An organic radical with 8 nuclei, in a field

An electron spin 1/2 has H = 300 Sᶻ + Σ A S·I (model values, MHz) with 1 × ¹³C (I = 1/2, A = 50), 2 × ¹⁹F (I = 1/2, A = 24), 2 × ¹H (I = 1/2, A = 12) and 3 × ¹H (I = 1/2, A = 10). Bound the lowest energy E at M = Sᶻ + Σ Iᶻ = −1/2 and 5/2.

Bounds are rounded outwards (lower ones down, upper ones up), and the pieces' minima and the coefficients in Hψ/ψ are rounded down. Gains and percentages come from the printed bounds.

A star of bonds has no sign problem, so by Perron–Frobenius each group's total spin K is maximal in the lowest state, K = (1/2, 1, 1, 3/2). Give each a piece A S·K + βSᶻ − μm, with m = Sᶻ + Kᶻ. These sum to H − μM if Σβ = 300 + 3μ, and then E ≥ μM + the sum of their minima. Their lower Breit–Rabi levels are −A/4 − μm − ½√(A²(K+½)² + 2Aβm + β²), or AK/2 ± β/2 − μm in the stretched states m = ±(K+½). With μ = 0, β = (139, 82, 41, 38) gives E ≥ −86.360 − 55.970 − 27.985 − 28.015 = −198.33 at every M.

Barta's bound is E ≥ min Hψ/ψ for any ψ > 0, with the off-diagonal elements made negative. View a group as 2K qubits with n up, and take ψ = Π zⁿ. To the diagonal energy, flip-flops add −Σ|A|z(2K − n)/2 with the electron up, and −Σ|A|n/(2z) with it down.

M = −1/2. The basis state Sᶻ = −1/2, Kᶻ = (1/2, 1, 0, −3/2) gives E ≤ −(300 + 50×1/2 + 24×1 − 10×3/2)/2 = −167. With μ = −8 the minima are:
  A = 50, β = 129, at m = 0: −12.5 − ½√(50² + 129²) ≥ −81.676
  A = 24, β = 75, at m = 1/2: −6 + 4 − ½√(36² + 1800 + 75²) ≥ −48.694
  A = 12, β = 40, at m = −3/2 (stretched): 6 − 20 − 12 ≥ −26.000
  A = 10, β = 32, at m = −2 (stretched): 7.5 − 16 − 16 ≥ −24.500
So E ≥ −81.676 − 48.694 − 26.000 − 24.500 + 4 = −176.87. With z = (5.3, 5.3, 3.7, 1.9), Hψ/ψ is at least:
  electron up, Σn = 3: −220.6 + 157.5n₁ + 75.6n₂ + 28.2n₃ + 14.5n₄, least at (0, 0, 0, 3): −177.1
  electron down, Σn = 4: −112 − 29.717n₁ − 14.265n₂ − 7.622n₃ − 7.632n₄, least at (1, 2, 0, 1): −177.879
So E ≥ −177.879 by Barta. Diagonalizing 30 states certifies [−170.3048, −170.3047], with ⟨Kᶻ⟩ ≈ (0.49, 0.98, −0.06, −1.42).

M = 5/2. The basis state Sᶻ = −1/2, Kᶻ = (1/2, 1, 1, 1/2) gives E ≤ −(300 + 50×1/2 + 24×1 + 12×1 + 10×1/2)/2 = −183. With μ = −4.3 the minima are:
  A = 50, β = 127.1, at m = 0: −12.5 − ½√(50² + 127.1²) ≥ −80.791
  A = 24, β = 73, at m = 1/2: −6 + 2.15 − ½√(36² + 1752 + 73²) ≥ −49.613
  A = 12, β = 37, at m = 1/2: −3 + 2.15 − ½√(18² + 444 + 37²) ≥ −23.964
  A = 10, β = 50, at m = 0: −2.5 − ½√(20² + 50²) ≥ −29.426
So E ≥ −80.791 − 49.613 − 23.964 − 29.426 − 10.75 = −194.544. With z = (7.55, 12.6, 26.2, 31.6), Hψ/ψ is at least:
  electron up, Σn = 6: −1167.55 + 213.75n₁ + 163.2n₂ + 163.2n₃ + 163n₄, least at (0, 2, 1, 3): −188.95
  electron down, Σn = 7: −112 − 28.312n₁ − 12.953n₂ − 6.23n₃ − 5.159n₄, least at (1, 2, 2, 2): −188.996
So E ≥ −188.996 by Barta. Diagonalizing 13 states certifies [−186.1966, −186.1965], with ⟨Kᶻ⟩ ≈ (0.49, 0.99, 0.95, 0.55).

Each bound's distance from the upper end of E's enclosure, relative to that end's gain below the basis state. The last two bounds optimize a log ψ that is quadratic in the n's:
M | gain | pieces | Barta | quadratic, lower | quadratic, upper
−1/2 | 3.3047 | 199% | 229% | −170.83 (16%) | −170.3028 (0.057%)
5/2 | 3.1965 | 261% | 88% | −186.1966 (<0.01%) | −186.1965 (<0.01%)